Bounds on the spread of a 2a hole in B₂H₄

B₂H₄ has the twofold axis z along its middle bond, and its two ends twisted by τ from the planar (yz) form. It has B–H = 1.21 Å, B–B = 1.64 Å, ∠HBB = 122° and τ = 90°. Ĥ is the Coulomb Hamiltonian of 10 electrons (4 more are frozen) in 9 orbitals: 2a² 2b₁² 1b₂² 1b₃² 3a² of Hartree–Fock (RHF) in cc-pVDZ, and the lowest 4 of the 7 virtual combinations closest to the STO-3G space. Its rounded integrals define a finite-basis problem, not the continuum one. Energies are in eV, with totals counted from E(RHF) = −51.636 Eh. The Fock levels are 2a −20.17 (68% on B), 2b₁ −17.06 (52% on H), 1b₂ −13.30, 1b₃ −13.30, 3a −11.88 (78% on B), 2b₂ 5.45, 2b₃ 5.45, 3b₁ 16.76 (61% on B) and 4a 18.16 (54% on B). Percentages are uncertified weights of orbitals on sets of like atoms and, below, of vectors in excitations i → a of the RHF determinant (only the largest are listed).

ψ is the lowest of 1368 ¹A states (in D₂). An electron is suddenly removed from 2a. Bound the probability F(t) that the ion is left less than t above ψ, from k Lanczos steps on the normalized hole state. Their diagonal and off-diagonal elements a_k and b_k are fixed by its first 2k energy moments (ψ comes from an untimed, verified diagonalization). Bounds are rounded outwards. Widths are taken from the printed bounds; other table entries, intermediate steps and diagnostics use unrounded values.

The 2a spin orbital has occupation 0.9950, and its hole spreads over 2220 ²A states with mean a₁ = 20.301, against Koopmans' 20.17. The variance, b₁² = 3.171², is 15% 2a 2b₁ → 3b₁, 15% 2a 3a → 4a and 8.9% 2b₁ 3a → 3b₁. By Cantelli, F(16) ≤ 3.171²/(3.171² + 4.301²) ≈ 0.353 and F(28) ≥ 7.699²/(3.171² + 7.699²) ≈ 0.854.

With a₂ = 34.753 and b₂ = 8.959, the orthonormal polynomials at t = 22 are p₁ = 1.699/3.171 = 0.5358 and p₂ = (−12.753×0.5358 − 3.171)/8.959 = −1.1166. So a line at 22 can hold at most 1/(1 + 0.5358² + 1.1166²) ≈ 0.395. It does so when the Lanczos matrix is extended to 3×3 with the diagonal element 22 − 8.959×0.5358/(−1.1166) ≈ 26.3, which gives the rounded weights 0.5884 at 18.6, 0.3945 at 22 and 0.0170 at 40.8. By the Chebyshev–Markov–Stieltjes inequalities, its weight below t, without and with that line, encloses the true one: F(22) is in [0.588, 0.984]. No gap is needed.

The chain goes on with (a, b) = (40.8, 13.2), (51.8, 17.1), …, and 32 steps take 170 ms. The table bounds F(t), and its last row the most that any cell of a fine partition of the energy axis can hold:
t | k = 1 | k = 2 | k = 4 | k = 8 | k = 16 | k = 32
16 | [0, 0.353] | [0, 0.112] | [0, 0.018] | [0, 0.003] | [0, 0.001] | [0, 0.001]
18 | [0, 0.656] | [0, 0.396] | [0, 0.147] | [0, 0.052] | [0, 0.010] | [0, 0.001]
19 | [0, 0.857] | [0, 0.768] | [0, 0.655] | [0, 0.568] | [0, 0.374] | [0, 0.002]
20 | [0, 0.992] | [0.020, 0.976] | [0.262, 0.936] | [0.490, 0.905] | [0.678, 0.869] | [0.724, 0.795]
21 | [0.046, 1] | [0.326, 0.981] | [0.654, 0.945] | [0.736, 0.923] | [0.785, 0.898] | [0.874, 0.878]
22 | [0.222, 1] | [0.588, 0.984] | [0.775, 0.954] | [0.801, 0.941] | [0.825, 0.920] | [0.877, 0.879]
24 | [0.576, 1] | [0.802, 0.987] | [0.852, 0.972] | [0.861, 0.967] | [0.878, 0.957] | [0.921, 0.954]
28 | [0.854, 1] | [0.907, 0.994] | [0.913, 0.992] | [0.933, 0.986] | [0.950, 0.977] | [0.955, 0.974]
any one line | ≤ 1 | ≤ 0.98 | ≤ 0.92 | ≤ 0.87 | ≤ 0.83 | ≤ 0.73

Diagonalization (uncertified) finds the main lines 0.72 at 19.16 (71% 2a hole), 0.067 at 19.99 (31% 1b₂ 3a → 2b₂), 0.087 at 20.47 (31% 1b₂ 3a → 2b₂) and 0.066 at 23.89 (25% 1b₂ 1b₃ 3a → 2b₂ 2b₃). The widest interval left, at t = 20, is 0.01 eV from the line at 19.99. By k = 32, at least 27% of the 2a hole is provably outside its strongest line.

For each hole, the same bounds on F at a window's two ends bound the weight in it:
hole | occupation | a₁ | b₁ | k | heaviest Ritz line | window | weight in it
2a | 0.995 | 20.30 | 3.17 | 32 | 0.724 at 19.16 | 17 to 21 | [0.874, 0.878]
2b₁ | 0.995 | 17.22 | 3.20 | 32 | 0.908 at 16.43 | 14 to 18 | [0.907, 0.908]
1b₃ | 0.997 | 13.35 | 3.56 | 32 | 0.956 at 12.68 | 11 to 15 | [0.955, 0.956]
3a | 0.997 | 11.89 | 3.45 | 32 | 0.966 at 11.32 | 9 to 13 | [0.966, 0.967]